Ground-state conditions that use the Hamiltonian: 8 electrons in 7 orbitals of the molecule [CH2]=[Ga][OH]

The molecule CH₃GaO (SMILES [CH2]=[Ga][OH]). Bond lengths in Å: C–Ga 1.98; C–H5 1.11. We keep 8 electrons in 7 localized RHF/def2-SVP orbitals, and freeze the other 40. Filled in the mean field: 1 = σ(C–H5), 2 = σ(C–Ga), 3 = p(O), 4 = sp(C) − sp(Ga). Empty: 5 = sp(Ga), 6 = σ*(C–Ga), 7 = σ*(C–H5).

H = Σ h_pq E_pq + ½ Σ (pq|rs)(E_pq E_rs − δ_qr E_ps), where E_pq = a_p†a_q + b_p†b_q, and a and b annihilate up and down electrons. Our bounds are for this finite model, defined by these rounded integrals, with h_pq = h_qp, (pq|rs) = (qp|rs) = (rs|pq) and all others zero. Repulsion integrals under 15 were replaced by their mean field. All energies are in millihartree.
h11 = −3001, h22 = −2857, h33 = −2211, h44 = −2499, h55 = −1887, h66 = −2450, h77 = −2190, h12 = −167, h13 = −4, h14 = −40, h15 = −42, h16 = −43, h17 = −260, h24 = −83, h25 = 100, h26 = −333, h27 = −61, h45 = 156, h46 = 139, h47 = −19, h56 = 114, h57 = 5, h67 = −26
(11|11) = 669, (11|22) = 360, (11|33) = 138, (11|44) = 375, (11|55) = 222, (11|66) = 419, (11|77) = 618, (22|22) = 496, (22|33) = 191, (22|44) = 384, (22|55) = 297, (22|66) = 448, (22|77) = 370, (33|33) = 704, (33|44) = 165, (33|55) = 305, (33|66) = 185, (33|77) = 136, (44|44) = 417, (44|55) = 250, (44|66) = 404, (44|77) = 385, (55|55) = 327, (55|66) = 273, (55|77) = 221, (66|66) = 492, (66|77) = 429, (77|77) = 625
(12|12) = 16, (14|14) = 21, (16|16) = 24, (17|17) = 149, (24|24) = 63, (25|25) = 30, (26|26) = 83, (27|27) = 19, (45|45) = 32, (46|46) = 58, (47|47) = 21, (56|56) = 21, (67|67) = 23
(11|12) = 33, (11|15) = 42, (11|24) = 28, (11|25) = −38, (11|26) = 84, (11|27) = 31, (11|45) = −31, (11|46) = −61, (11|47) = 27, (22|16) = 22, (22|17) = 73, (22|24) = 26, (22|25) = −22, (22|26) = 77, (22|45) = −27, (22|47) = −17, (22|56) = −15, (33|24) = −24, (33|25) = 24, (33|26) = −22, (33|46) = 30, (33|56) = −23, (44|17) = 72, (44|24) = 50, (44|25) = −43, (44|26) = 52, (44|45) = −39, (44|46) = −41, (55|17) = 22, (55|24) = −15, (55|25) = 23, (55|46) = 25, (55|56) = −21, (66|12) = 17, (66|16) = 15, (66|17) = 96, (66|24) = 23, (66|25) = −36, (66|26) = 100, (66|45) = −31, (66|46) = −35, (77|12) = 23, (77|15) = 39, (77|24) = 42, (77|25) = −41, (77|26) = 93, (77|27) = 21, (77|45) = −39, (77|46) = −62, (77|47) = 20
(12|27) = 15, (14|47) = 15, (16|67) = 20, (17|24) = 24, (17|26) = 38, (17|45) = −21, (17|46) = −23, (17|57) = 17, (24|26) = 34, (24|45) = −38, (24|46) = −29, (25|26) = −22, (25|56) = −18, (26|45) = −23, (26|46) = −25, (45|46) = 28

We want to raise a lower bound on the energy E of the lowest singlet by using that it is an eigenstate, and not just any state. The variational 2-RDM (two-electron reduced density matrix) lower bound, or bootstrap, is a semidefinite program. Its unknowns are the one- and two-body moments (expectation values), and it minimizes ⟨H⟩ under conditions that the true state meets. The moments that it finds, the minimizer, need not be those of any state. They can be taken real, and averaged over spin rotations. They obey the sum rules ⟨N⟩ = 8, ⟨E_pq N⟩ = 8⟨E_pq⟩ and ⟨S²⟩ = 0, with ⟨b_p†a_q S₊⟩ = 0 since S₊ = Σ a_p†b_p annihilates a singlet. The usual conditions are ⟨O†O⟩ ≥ 0 for every O that removes two electrons (the P condition), adds two (Q) or moves one (G), and each splits into a singlet and a triplet block by the spin of O. We first tried the removal, attachment and spin-flip conditions below on top of P, Q and G, with thresholds just under the exact ones, but together they closed under 1% of the gap. So, to give them more to do, we start with P and Q alone. At each step we try further conditions, going on to larger ones, up to a limit, if none gains much. We shortlist them by their results, and from that list keep the cheapest that gains at least two thirds as much as the best.

For orbital 1, say, α1 = a1†a1, β1 = b1†b1, α1′ = 1 − α1, n1 = E11, m1 = 2 − n1, S1 is its spin, and z1, s1 and d1 project on zero, single and double occupation. A configuration lists the number of electrons in each orbital. The upper bound comes from a trial state, here the lowest singlet eigenvector, at −12635.248. Its main configurations, with their weights rounded down, are 2222000 96.6%, 0222002 0.73%, 2220020 0.48%, 2022020 0.47%, 2220110 0.30%, 2121110 0.21%. Numbers are computed in floating point unless they are called proved. Proved bounds are rounded outwards. Unproved energies and gains can be off by 1 in their last digit, as we round them so that they add up. Working uses the printed numbers, an expectation value given without working uses the unrounded moments, and a 0 may be a small number rounded.

Erdahl's T1 condition is ⟨O†O + OO†⟩ ≥ 0 for any sum O of products of three annihilators. The three-body terms cancel.
If O takes the state into sectors whose energies are all at least E + Δ, then ⟨O†[H, O]⟩ ≥ Δ⟨O†O⟩. With O a combination of single annihilators (removal) or creators (attachment), this is a matrix condition on the two-body moments, as in the extended Koopmans theorem. For spin flips, O is a combination of the a_p†b_q, and we add the same inequality for O†, which cancels the three-body terms.

We need proved thresholds Δ. The trial state proves E ≤ −12635.248, and P, Q, G and all of T1 prove these bounds on the neighbouring sectors, all rounded outwards.
Removing an electron gives a doublet, at least −12354.017. So removal energies are at least −12354.017 − (−12635.248) ≥ 281.
Adding an electron gives a doublet, at least −12451.228. So attachment energies are at least −12451.228 − (−12635.248) ≥ 184.
Flipping a spin gives a triplet, at least −12467.626. So spin-flip energies are at least −12467.626 − (−12635.248) ≥ 167.

Step 1. P and Q give −12785.559, which leaves a gap of 150.311. We show a few of the moments, rounded, in units of 10⁻³. We mostly pick ones that differ a lot from the trial state's, or that a test below depends on.
moment | meaning | trial state | minimizer
m3 | holes in p(O) | 0 | 77
m4 | holes in orbital 4 | 26 | 300
n5 | electrons in sp(Ga) | 13 | 305
m1m3 | holes in σ(C–H5) times holes in p(O) | 0 | 157
n5n6 | electrons in sp(Ga) times electrons in σ*(C–Ga) | 8 | 445
E65² | a pair from sp(Ga) to σ*(C–Ga) | 8 | 23
E71E62 | electrons from σ(C–H5) to σ*(C–H5) and from σ(C–Ga) to σ*(C–Ga) | −76 | −745
Against the trial state, the minimizer changes the terms of H that move no electrons by +255.91. Among the others, it saves most on moving two electrons from σ(C–H5) and σ(C–Ga) to σ*(C–Ga) and σ*(C–H5) (−50.78), then an electron from σ(C–Ga) to σ*(C–Ga) (−42.00), then an electron from σ(C–H5) to σ*(C–H5) (−41.67).
With K = n5 + n6 + n7 electrons excited, ⟨K(K − 1)⟩/⟨K⟩ would be 1 for double excitations alone. It is 0.99 in the trial state and 3.19 in the minimizer, whose excitations come in larger bunches.

The largest Δ at which each condition holds in the trial state is 296 for removal, 192 for attachment and 194 for spin flips, and in the minimizer 190, 46 and 6. That leaves out the eigenvectors of the right-hand side's matrix with eigenvalues under 0.0001.

At each step we search separately for broken removal, attachment and spin-flip inequalities, and reserve up to two numbered tests for them in this step, and up to one in each later step, even if other kinds of test promise more. To find the other numbered tests, we scan thousands of simple inequalities at the minimizer, and pick a few that it breaks, favouring short ones with a large estimated gain. For contrast, we sometimes add one that it meets.

(1) This tests the energy of adding an electron to p(O), with O = a3†. We write out the commutator's largest terms, with the moments as plain numbers, and add the others last.
⟨O†[H, O]⟩ = ⟨152.5 m3n5 − 259.5 m3 + 92.5 m3n6 − 69 m1m3 + 68 m3n7 − 95.5 m2m3 − 82.5 m3m4 + …⟩ = 152.5(0.1532) − 259.5(0.0766) + 92.5(0.1499) − 69(0.1571) + 68(−0.0661) − 95.5(0.0024) − 82.5(0.0009) + 0.06 ≈ 1.77
⟨O†O⟩ = ⟨½ m3⟩ = 0.0383
With Δ = 184, ⟨O†[H, O]⟩ − Δ⟨O†O⟩ = 1.77 − 184(0.0383) ≈ −5.28, which is impossible. The trial state gives 0.

(2) This tests the energy of removing an electron from orbital 4 and sp(Ga), with O = b4 + 2 b5.
⟨O†[H, O]⟩ = ⟨316 − 494 n5n6 + 565.5 m4n5 − 633 n5 + 537 m2n5 + 309.5 E54 + 413 m1n5 + …⟩ = 316 − 494(0.4448) + 565.5(0.3673) − 633(0.3052) + 537(0.2857) + 309.5(0.3478) + 413(0.2465) + 4.98 ≈ 478.63
⟨O†O⟩ = ⟨1 − ½ m4 + 2 n5 + 2 E54⟩ = 2.1563
With Δ = 281, ⟨O†[H, O]⟩ − Δ⟨O†O⟩ = 478.63 − 281(2.1563) ≈ −127.29, which is impossible. The trial state gives 30.07. Mixing in 127.29/157.36 ≈ 81% of the trial state would repair it, so alone it can close at most that much of the gap.

(3) An orbital that is empty or doubly occupied acts as a spin ½ (Anderson's pseudospin), which adding a pair flips. W = ¼[(n5 − 1)(n6 − 1) + (E56² + E65²)] is a product of the pseudospins of sp(Ga) and σ*(C–Ga). It is ¼ or −¾ if neither is singly occupied, and otherwise 0. So W ≤ ¼(1 − s5).
⟨¼(1 − s5) − W⟩ = ⟨¼ n6 + ½ d5 − ¼ n5n6 − ½ E65²⟩ = ¼(233) + ½(30) − ¼(445) − ½(23) = −49.5, which is impossible. The trial state gives 3.3.

Braces limit O to some orbitals. We can ask that a few orbitals have a positive reduced density matrix, with only the electron numbers and spins that the other orbitals can complete. Its higher moments are new unknowns, shared with any other condition on those orbitals.
A condition's cost is its number of Lagrange multipliers: one for an equation or inequality, and r(r + 1)/2 for each spin block with r rows, which makes 3724 for P, Q and G. Its least eigenvalue is that of its matrix at the current minimizer, in the moments' units, with a row for each distinct product of operators. Its gain is the rise in the bound when we add it and solve again. A density matrix has a row for each allowed state. Higher moments are chosen to make the least eigenvalue as large as possible, even where kept conditions share them.
To search for good orbitals for a type of condition, we estimate the gains of many choices, solve with up to three of the most promising, and list the best. Other candidates may just take the orbitals of a numbered test. In all we solve with 12 conditions, and list 10.
condition | cost | least eigenvalue | gain
(2) alone | 1 | – | 10.049
(1) alone | 1 | – | 6.068
(3) alone | 1 | – | 2.137
density matrix of {5,6} | 15 | −31 | 5.081
removal energies ≥ 281 | 28 | – | 12.565
attachment energies ≥ 184 | 28 | – | 6.075
T1 on {2,4,5,6} | 220 | −191 | 60.503
triplet G | 1225 | −74 | 10.465
spin-flip energies ≥ 167 | 1225 | – | 28.403
singlet G | 1225 | −752 | 143.337
We keep singlet G, and the gap falls to 6.974.

Step 2. The unit is now 10⁻⁴.
moment | meaning | trial state | minimizer
d7 | σ*(C–H5) doubly occupied | 79 | 121
m1n5 | holes in σ(C–H5) times electrons in sp(Ga) | 11 | 202
n5n6 | electrons in sp(Ga) times electrons in σ*(C–Ga) | 75 | 335
S1·S7 | spin correlation of σ(C–H5) and σ*(C–H5) | −21 | −56
E71² | a pair from σ(C–H5) to σ*(C–H5) | −1729 | −2057
⟨K(K − 1)⟩/⟨K⟩ is 2.23, against 0.99 in the trial state.

(4) The spin of σ*(C–H5) can't pair fully with σ(C–H5) and sp(Ga) at once. They have spin j ≤ 1, and its product with a spin ½ is at least −(j + 1)/2. So S7·(S1 + S5) ≥ −s7.
⟨s7 + S1·S7 + S5·S7⟩ = −43 + (−56) + 14 = −85, which is impossible. The trial state gives 7.

(5) An odd number of electrons in σ(C–H5) leaves a net spin. With Y = m1 − 1 and T = S1 + 2 S7, Y + 2Tz is odd, so its square is at least 1, and averaging over rotations gives 3Y² + 4T² ≥ 3.
⟨Y²⟩ = ⟨1 − m1 + 2 z1⟩ = 10000 − 206 + 2(117) = 10028
⟨T²⟩ = ⟨¾ s1 + 3 s7 + 4 S1·S7⟩ = ¾(−28) + 3(−43) + 4(−56) = −374
⟨3Y² + 4T² − 3⟩ = 3(10028) + 4(−374) − 30000 = −1412, which is impossible. The trial state gives 5.1.

The stability condition is ⟨[O†, [H, O]]⟩ ≥ 0 for every combination O of the E_pq, which keeps N and S and so can't lower the energy.
We solve with 12 conditions, and list 10.
condition | cost | least eigenvalue | gain
(4) alone | 1 | – | 0.615
removal energies ≥ 281 | 28 | – | 0.000
attachment energies ≥ 184 | 28 | – | 0.000
(5) for every choice of orbitals | 42 | – | 1.844
(4) for every choice of orbitals | 105 | – | 1.758
T1 on {2,4,5,6} | 220 | −80 | 1.663
T1 on {1,4,6,7} | 220 | −68 | 1.650
spin-flip energies ≥ 167 | 1225 | – | 0.000
triplet G | 1225 | −98 | 3.834
stability condition | 1225 | – | 0.000
The last addition has cut the gain of removal energies ≥ 281 from 12.565 to 0.000. We keep triplet G, and the gap falls to 3.140.

Step 3. The unit is now 10⁻⁵.
moment | meaning | trial state | minimizer
m1n5 | holes in σ(C–H5) times electrons in sp(Ga) | 108 | 1399
n5n7 | electrons in sp(Ga) times electrons in σ*(C–H5) | 90 | 1518
n6n7 | electrons in σ*(C–Ga) times electrons in σ*(C–H5) | 284 | 1111
E76² | a pair from σ*(C–Ga) to σ*(C–H5) | 548 | 1202
E54E64 | electrons from orbital 4 to sp(Ga) and from orbital 4 to σ*(C–Ga) | −7814 | −9749
⟨K(K − 1)⟩/⟨K⟩ is 1.91, against 0.99 in the trial state.

T2 is like T1, but for products of a creator followed by two annihilators.
(6) This tests the amplitude for moving a pair from σ*(C–Ga) to σ*(C–H5) with the T2 operators u = E67a1, v = E61a7, w = E76a1 and x = E71a6, writing (u,v) for ⟨u†v + vu†⟩.
(u,u) = ⟨n7 + ½ m1n6 − ½ m1n7 − ½ n6n7 − 2 S6·S7⟩ = 117
(v,v) = ⟨n7 + ½ m1n6 − ½ m1n7 − ½ n6n7 − 2 S1·S6⟩ = 236
(w,w) = ⟨n6 − ½ m1n6 + ½ m1n7 − ½ n6n7 − 2 S6·S7⟩ = 4211
(x,x) = ⟨n6 − ½ m1n6 + ½ m1n7 − ½ n6n7 − 2 S1·S7⟩ = 4572
(u,v) = ⟨−½ n7 − ¼ m1n6 + ¼ m1n7 + ¼ n6n7 + S1·S6 − S1·S7 + S6·S7⟩ = 62
(u,w) = ⟨E76²⟩ = 1202
(u,x) = ⟨−½ E76²⟩ = −601
(v,w) = ⟨−½ E76²⟩ = −601
(v,x) = ⟨−½ E76²⟩ = −601
(w,x) = ⟨−½ n6 + ¼ m1n6 − ¼ m1n7 + ¼ n6n7 − S1·S6 + S1·S7 + S6·S7⟩ = −2226
For O = 5u − 3v − 2w − x, (O,O) = 25(117) + 9(236) + 4(4211) + 4572 − 30(62) − 20(1202) − 10(−601) + 12(−601) + 6(−601) + 4(−2226) = −13147, which is impossible. The trial state gives 6524.

(7) Let T = S3 + S5 + S7, the spin of p(O), sp(Ga) and σ*(C–H5), and X = s5 − s3 − s7. If just 5 is singly occupied, X = 1 and a spin is left over, so T² ≥ ¾. Otherwise X ≤ 0. So T² ≥ ¾X.
⟨T² − ¾X⟩ = ⟨(3/2) s3 + (3/2) s7 + 2 S3·S5 + 2 S3·S7 + 2 S5·S7⟩ = (3/2)(0) + (3/2)(210) + 2(0) + 2(0) + 2(−125) = 65, so it holds. The trial state gives 413.

We solve with 9 conditions, and list 7.
condition | cost | least eigenvalue | gain
(7) alone | 1 | – | 0.000
(6) with any coefficients | 10 | −355 | 0.088
attachment energies ≥ 184 | 28 | – | 0.000
removal energies ≥ 281 | 28 | – | 0.000
density matrix of {1,6,7} | 105 | −19 | 0.461
T1 on {2,4,5,6} | 220 | −314 | 0.730
spin-flip energies ≥ 167 | 1225 | – | 0.000
We keep T1 on {2,4,5,6}, and the gap falls to 2.410.

Step 4. The unit is now 10⁻⁴.
moment | meaning | trial state | minimizer
m3 | holes in p(O) | 0 | 5
m1n5 | holes in σ(C–H5) times electrons in sp(Ga) | 11 | 130
m1n7 | holes in σ(C–H5) times electrons in σ*(C–H5) | 332 | 379
n5n7 | electrons in sp(Ga) times electrons in σ*(C–H5) | 9 | 132
E61² | a pair from σ(C–H5) to σ*(C–Ga) | −308 | −655
Against the trial state, the minimizer changes the terms of H that move no electrons by +3.98. Among the others, it saves most on moving a pair from σ(C–H5) to σ*(C–Ga) (−0.83), then two electrons from σ(C–H5) and σ(C–Ga) to σ*(C–Ga) and σ*(C–H5) (−0.74), then a pair from σ(C–H5) to σ*(C–H5) (−0.67).
⟨K(K − 1)⟩/⟨K⟩ is 1.64, against 0.99 in the trial state.

(8) This tests the energy of flipping a spin in p(O), with O = a3†b3.
⟨[O†, [H, O]]⟩ = ⟨4 E31⟩ = 4(0.0001) ≈ 0
⟨O†O + OO†⟩ = ⟨m3 − 2 z3⟩ = 0.0005
With Δ = 167, ⟨[O†, [H, O]]⟩ − Δ⟨O†O + OO†⟩ = 0 − 167(0.0005) ≈ −0.08, which is impossible. The trial state gives 0.

(9) This tests the amplitude for moving a pair from σ(C–H5) to orbital 4 with the T1 operators u = a1b1a7, v = a2b2a7 and w = a4b4a7.
(u,u) = ⟨α1β1α7 + α1′β1′α7′⟩ = ⟨½ n7 + z1 − ½ m1n7⟩ = ½(205) + 92 − ½(379) = 5
(v,v) = ⟨α2β2α7 + α2′β2′α7′⟩ = ⟨½ n7 + z2 − ½ m2n7⟩ = ½(205) + 88 − ½(101) = 140
(w,w) = ⟨α4β4α7 + α4′β4′α7′⟩ = ⟨½ n7 + z4 − ½ m4n7⟩ = ½(205) + 110 − ½(139) = 143
(u,v) = ⟨a2†b2†b1a1⟩ = ⟨½ E21²⟩ = ½(76) = 38
(u,w) = ⟨a4†b4†b1a1⟩ = ⟨½ E41²⟩ = ½(85) = 42.5
(v,w) = ⟨a4†b4†b2a2⟩ = ⟨½ E42²⟩ = ½(71) = 35.5
For O = 5u − v − w, (O,O) = 25(5) + 140 + 143 − 10(38) − 10(42.5) + 2(35.5) = −326, which is impossible. The trial state gives 130.

T2′ extends T2 by letting each of its two squares add its own single annihilators, on any of the same orbitals, to O. Three sets in braces give the orbitals for each of O's three factors.
We solve with 10 conditions, and list 9.
condition | cost | least eigenvalue | gain
(8) alone | 1 | – | 0.013
(9) with any coefficients | 6 | −13 | 0.217
removal energies ≥ 281 | 28 | – | 0.000
attachment energies ≥ 184 | 28 | – | 0.013
T1 on {1,2,4,7} | 220 | −15 | 0.419
T1 on {1,2,6,7} | 220 | −21 | 0.457
density matrices of {1,2,7}, {1,5,7} and {1,6,7} | 315 | −3.0 | 0.791
T2′ on {1,6,7}†{1,7}{1,6,7} | 510 | −17 | 0.344
spin-flip energies ≥ 167 | 1225 | – | 0.013
We keep the density matrices of {1,2,7}, {1,5,7} and {1,6,7}, and the gap falls to 1.619.

Step 5.
moment | meaning | trial state | minimizer
m1n5 | holes in σ(C–H5) times electrons in sp(Ga) | 11 | 54
m1n6 | holes in σ(C–H5) times electrons in σ*(C–Ga) | 41 | 90
m1n7 | holes in σ(C–H5) times electrons in σ*(C–H5) | 332 | 352
m4n7 | holes in orbital 4 times electrons in σ*(C–H5) | 24 | 75
E71E62 | electrons from σ(C–H5) to σ*(C–H5) and from σ(C–Ga) to σ*(C–Ga) | −764 | −877
⟨K(K − 1)⟩/⟨K⟩ is 1.33, against 0.99 in the trial state.

(10) This tests the amplitude for moving an electron from σ(C–H5) to σ(C–Ga) with the T1 operators u = a1a6a7, v = a1a4a5 and w = a2a6a7.
(u,u) = ⟨α1α6α7 + α1′α6′α7′⟩ = ⟨½ m1 − ¼ m1n6 − ¼ m1n7 + ¼ n6n7 + ⅓ S1·S6 + ⅓ S1·S7 + ⅓ S6·S7⟩ = 2
(v,v) = ⟨α1α4α5 + α1′α4′α5′⟩ = ⟨½ n5 + ¼ m1m4 − ¼ m1n5 − ¼ m4n5 + ⅓ S1·S4 + ⅓ S1·S5 + ⅓ S4·S5⟩ = 22
(w,w) = ⟨α2α6α7 + α2′α6′α7′⟩ = ⟨½ m2 − ¼ m2n6 − ¼ m2n7 + ¼ n6n7 + ⅓ S2·S6 + ⅓ S2·S7 + ⅓ S6·S7⟩ = 19
(u,v) = ⟨a6†a7†a5a4⟩ = ⟨⅙ E64E75 − ⅙ E74E65⟩ = −8
(u,w) = ⟨−a2†a1 + a2†a1α6 + a2†a1α7⟩ = ⟨−½ E21 + ⅙ E21n6 + ⅙ E21n7 − ⅙ E61E26 − ⅙ E71E27⟩ = −11
(v,w) = 0
For O = 3u + v + w, (O,O) = 9(2) + 22 + 19 + 6(−8) + 6(−11) + 2(0) = −55, which is impossible. The trial state gives 20.8. So alone it can close at most 55/75.8 ≈ 73% of the gap.

Doublet or quartet limits O to that spin.
We solve with 24 conditions, and list 12. From a long list like this one we also drop some at random, but never the best of all.
condition | cost | least eigenvalue | gain
(10) alone | 1 | – | 0.037
removal energies ≥ 281 | 28 | – | 0.000
attachment energies ≥ 184 | 28 | – | 0.032
T1 on {1,2}{4,6}{5,7} | 172 | −5.8 | 0.055
T1 on {1,2,6,7} | 220 | −5.4 | 0.047
T1 on {1,2,4,6,7} | 875 | −13 | 0.332
density matrix of {2,4,5,6} | 902 | −0.35 | 0.437
spin-flip energies ≥ 167 | 1225 | – | 0.032
T2 on {2,4,6}†{1,2}{1,2,4,6,7} | 1407 | −8.1 | 0.092
T1 on {1,2,4,5,6,7} | 2695 | −20 | 0.842
quartet T2 on {1,2,4,6,7}†{1,2,4,6,7}{2,4,5,6,7} | 2850 | −16 | 0.691
T2′ on {2,4,5,6} | 2928 | −9.3 | 0.205
The last addition has raised the gain of attachment energies ≥ 184 from 0.013 to 0.032. We keep T1 on {1,2,4,5,6,7}, and the gap falls to 0.777.

How much does the threshold matter? The least spin-flip energy, from the sectors' lowest eigenvalues, is 182.7. We impose the spin-flip condition with several thresholds, valid or not.
Δ | bound at the start | with our other additions
67 | −12778.886 | −12635.975
167 | −12757.156 | −12635.975
198 | −12745.890 | −12635.945
213 | −12737.032 | −12622.811
293 | over 100 above the trial state | over 100 above the trial state
From Δ = 213 on, a result lies above the trial state's −12635.248. So a threshold that is only guessed can give a false bound.

Our five additions cost 5680. Leaving out each addition in turn would lose 20.790, 0.103, 0.000, 0.001 and 0.842. So T1 on {2,4,5,6} could now be dropped. For comparison, P, Q and G leave 3.140 alone, or 0.072 with all of T2′.

For the conditions that we kept, the Lagrange multipliers write H as a constant plus terms with nonnegative expectation values (a sum-of-squares certificate, too long to print). Rounding them and the trial state, checking in exact arithmetic and rounding the result outwards proves −12636.026 ≤ E ≤ −12635.248.
Evaluating the certificate in the trial state shows where the remaining gap is, rounded so as to add up: 0.021 in P, 0.095 in Q, 0.287 in singlet G, 0.056 in triplet G, 0.005 in the density matrices of {1,2,7}, {1,5,7} and {1,6,7} and 0.313 in T1 on {1,2,4,5,6,7}. The other condition has under 0.001.